Frustrating spins 5/2 on a bow tie

All 5 sites have spin s = 5/2. H = Σ J Sᵢ·Sⱼ over 6 bonds:
J = 2 on 1–3, 1–4
J = 1 on 1–2, 1–5
J = x on 2–3, 4–5
As x rises from 0, bound the first point x* at which the ground state's total spin changes.

Bounds are rounded outwards (lower ones down, upper ones up), and the intercepts and slopes of the states' lines are rounded up. Percentages come from the printed bounds.

Write H = A + xB. For x ≤ 0, Lieb–Mattis applies to the sublattices {1} and {2,3,4,5}, of spins 5/2 and 4×5/2 = 10, so S = 15/2. Let E be the lowest energy with S = 15/2, and F that of the other 12 sectors. Certified diagonalization (<0.1 s) gives, at x = 0:
S | multiplets | energy ≥ | slope ⟨B⟩ ≤
7/2 | 120 | −32.236 | 2.452
9/2 | 115 | −34.529 | 4.922
11/2 | 100 | −36.861 | 7.402
13/2 | 79 | −39.221 | 9.888
15/2 | 56 | −41.602 | 12.379
17/2 | 35 | −29.124 | 12.288
19/2 | 20 | −15.022 | 12.244
21/2 | 10 | 0.753 | 12.259
The 5 sectors left out have energy ≥ −30.001.

Split B into solvable pieces:
  S₂·S₃ ≥ −(5/2)×(5/2 + 1) = −8.75; likewise S₄·S₅
So B ≥ −2×8.75 = −17.5. By Weyl, F ≥ −39.221 − 17.5x while E's state at x = 0 gives E ≤ −41.601 + 12.379x, so x* ≥ 2.38/29.879 ≥ 0.0796.

E and F are concave, so they lie above their chords and below their states' lines ⟨A⟩ + x⟨B⟩. The spin holds while one of E's lines is under F's chords, and has changed once one of F's lines is under E's chords. A coarse scan first finds the spin changed at x = 1, so start there.
x = 1: E ≥ −29.29 with line −41.496 + 12.207x, and F ≥ −34.511 (S = 5/2) with line −24.054 − 10.456x.
  −41.601 + 12.379x minus F's chord is −2.38 at 0 and 5.289 at 1, so x* ≥ 1×2.38/7.669 ≥ 0.31.
  −24.054 − 10.456x minus E's chord is 17.548 at 0 and −5.22 at 1, so x* ≤ 1×17.548/22.768 ≤ 0.78.
x = 0.5: E ≥ −35.426 with line −41.585 + 12.321x, and F ≥ −34.765 (S = 13/2) with line −38.853 + 8.178x.
  [0, 0.5] is safe: at worst, at 0.5, −35.424 < −34.765.
  −41.585 + 12.321x minus F's chord is −0.6595 at 0.5 and 5.247 at 1, so x* ≥ 0.5 + 0.5×0.6595/5.9065 ≥ 0.55.
  −38.853 + 8.178x minus E's chord is 0.662 at 0.5 and −1.385 at 1, so x* ≤ 0.5 + 0.5×0.662/2.047 ≤ 0.67.
x = 0.7: E ≥ −32.965 with line −41.564 + 12.285x, and F ≥ −33.408 (S = 11/2) with line −35.183 + 2.537x.
  −41.564 + 12.285x minus F's chord is −0.6565 at 0.5 and 0.4435 at 0.7, so x* ≥ 0.5 + 0.2×0.6565/1.1 ≥ 0.619.
  −35.183 + 2.537x minus E's chord is 1.5115 at 0.5 and −0.4421 at 0.7, so x* ≤ 0.5 + 0.2×1.5115/1.9536 ≤ 0.655.
x = 0.64: E ≥ −33.703 with line −41.572 + 12.297x, and F ≥ −33.637 (S = 13/2) with line −38.722 + 7.947x.
  [0.5, 0.64] is safe: at worst, at 0.64, −33.701 < −33.637.
  −41.572 + 12.297x minus F's chord is −0.06492 at 0.64 and 0.4439 at 0.7, so x* ≥ 0.64 + 0.06×0.06492/0.50882 ≥ 0.6476.
  −35.183 + 2.537x minus E's chord is 0.14368 at 0.64 and −0.4421 at 0.7, so x* ≤ 0.64 + 0.06×0.14368/0.58578 ≤ 0.6548.
x = 0.66: E ≥ −33.4563 with line −41.5695 + 12.293x, and F ≥ −33.5129 (S = 11/2) with line −35.3092 + 2.7218x.
  −41.5695 + 12.293x minus F's chord is −0.06498 at 0.64 and 0.05678 at 0.66, so x* ≥ 0.64 + 0.02×0.06498/0.12176 ≥ 0.6506.
  −35.3092 + 2.7218x minus E's chord is 0.135752 at 0.64 and −0.056512 at 0.66, so x* ≤ 0.64 + 0.02×0.135752/0.192264 ≤ 0.6542.
x = 0.652: E ≥ −33.5546 with line −41.5705 + 12.2946x, and F ≥ −33.5434 (S = 13/2) with line −38.1546 + 7.0725x.
  [0.64, 0.652] is safe: at worst, at 0.652, −33.554 < −33.544.
  −41.5695 + 12.293x minus F's chord is −0.011064 at 0.652 and 0.05678 at 0.66, so x* ≥ 0.652 + 0.008×0.011064/0.067844 ≥ 0.6533.
  −35.3092 + 2.7218x minus E's chord is 0.0200136 at 0.652 and −0.056512 at 0.66, so x* ≤ 0.652 + 0.008×0.0200136/0.0765256 ≤ 0.6541.

So 0.6533 ≤ x* ≤ 0.6541. The width is 0.12% of the lower end, and Weyl's bound reached 12% of that end. Classical spins start to cant near 0.667. Further diagonalization finds a ground state with S = 11/2 at x = 0.656; S = 5/2 at x = 1, 1.5, 2, 3, 5 and 10.